Ising network of six spins with a mode that stretches one bond and shortens another

With Pauli matrices X, Y, Z, and no cut-off on the quanta, whose energy is the unit,
H = h + a†a + gV(a + a†), g = 0.8,
h = 0.25(X₁ + X₂ + X₃ + X₄ + X₅ + X₆) + 0.25(Z₁Z₂ + Z₁Z₄ + Z₂Z₃ + Z₂Z₄ + Z₂Z₅ + Z₃Z₄ + Z₃Z₅ + Z₃Z₆ + Z₄Z₅ + Z₅Z₆),
V = Z₂Z₃ − Z₂Z₅.
Enclose the lowest energy E.

Bounds are rounded outwards (lower ones down, upper ones up). Gaps come from the printed numbers.

h has the lowest level −1.948. With |A|² = A†A, dropping |a + gV|² leaves h − 0.64V² ≥ −4.011, where
V² = 2 − 2Z₃Z₅.
The bound ignores the commutators
C = [h, V] = −0.5i(Y₂Z₃ + Z₂Y₃ − Y₂Z₅ − Z₂Y₅),
D = [V, C] = −2X₂ − X₃ − X₅ + 2X₂Z₃Z₅,
C†C = 1 + 0.5(X₂X₃ + X₂X₅ − Y₃Y₅ − Z₃Z₅).

Eigenstates have ⟨[H, Va]⟩ = ⟨(C − V)a − gV²⟩ = 0. Adding cg times this and its adjoint turns the square into |a + g(1 − c)V − gcC|², and leaves h − g²[(1 + c²)V² − c(1 − c)D + c²C†C]. Its lowest level, a lower bound on E for any c, is at least −3.937 at c = 0.03, −3.894 at 0.05, −3.814 at 0.1, −3.878 at 0.15 and −3.999 at 0.2 (near the best of eleven values tried, 20 ms in all). For c = 0.1 the operator is
h − 0.6464V² + 0.0576D − 0.0064C†C = −1.2992 + 0.25(X₁ + X₄ + X₆) + 0.1348X₂ + 0.1924(X₃ + X₅) + 0.25(Z₁Z₂ + Z₁Z₄ + Z₂Z₃ + Z₂Z₄ + Z₂Z₅ + Z₃Z₄ + Z₃Z₆ + Z₄Z₅ + Z₅Z₆) − 0.0032(X₂X₃ + X₂X₅ − Y₃Y₅) + 1.546Z₃Z₅ + 0.1152X₂Z₃Z₅.

The adiabatic bound works with the coordinate q = (a + a†)/2 instead. The zero-point energy of an oscillator of frequency κ gives a†a ≥ (1 − κ²)q² − (1 − κ)/2, and what is left can be minimized at each q. The lowest level of h + 1.6qV is concave in q, so it lies above its chords, and its slope is at most 3.2 in size. At q = 0, ±0.25, …, ±2 it is at least −1.949, −2.182, −2.853, −3.617, −4.4, −5.19, −5.984, −6.779, −7.576. With κ = 0.1 the worst piece is −1.214 − 3.18q + 0.99q² − 0.45, at q ≈ 1.606, so E ≥ −4.218. A finer and wider grid gives −4.217 at κ = 0.1, and a coherent state at q = 1.5625 gives E ≤ −3.740.

Ritz gives −2.537 with 1 quantum, −3.029 with 2, −3.539 with 4 and −3.7412 with 8. From below, E ≥ x if every 64×64 pivot Fₙ = h + n − x − (n + 1)g²VFₙ₊₁⁻¹V is positive, where a completed square shows Fₙ ≥ n/2 for large n. With that and Ritz at 26 quanta, E is in [−3.7468452, −3.7468451] (0.1 s). Relative to the shift from h's level (≈ 1.80) the gaps are 15% (square), 3.7% (commutator) and 26% (adiabatic).

uncertified means | h | V² | D | C†C
lowest level at c = 0 | −1.53 | 3.88 | 4.20 | 1.30
at c = 0.1 | −1.49 | 3.92 | 3.71 | 1.23
Ritz state, with ⟨a†a⟩ ≈ 2.5 | −1.22 | 3.97 | 0.48 | 1.56

As g varies, with the lower bounds on the left:
g | square | commutator (c) | adiabatic (κ) | E | coherent state
0.2 | −2.000 | −1.986 (0.25) | −2.024 (0.85) | [−1.973, −1.972] | −1.948
0.4 | −2.268 | −2.190 (0.25) | −2.326 (0.35) | [−2.114, −2.113] | −1.948
0.6 | −2.945 | −2.777 (0.2) | −3.103 (0.15) | [−2.683, −2.682] | −2.645
0.8 | −4.011 | −3.814 (0.1) | −4.217 (0.1) | [−3.747, −3.746] | −3.740
1.2 | −7.167 | −6.968 (0.05) | −7.414 (0.05) | [−6.926, −6.925] | −6.924
1.6 | −11.630 | −11.451 (0.02) | −11.899 (0) | [−11.399, −11.398] | −11.395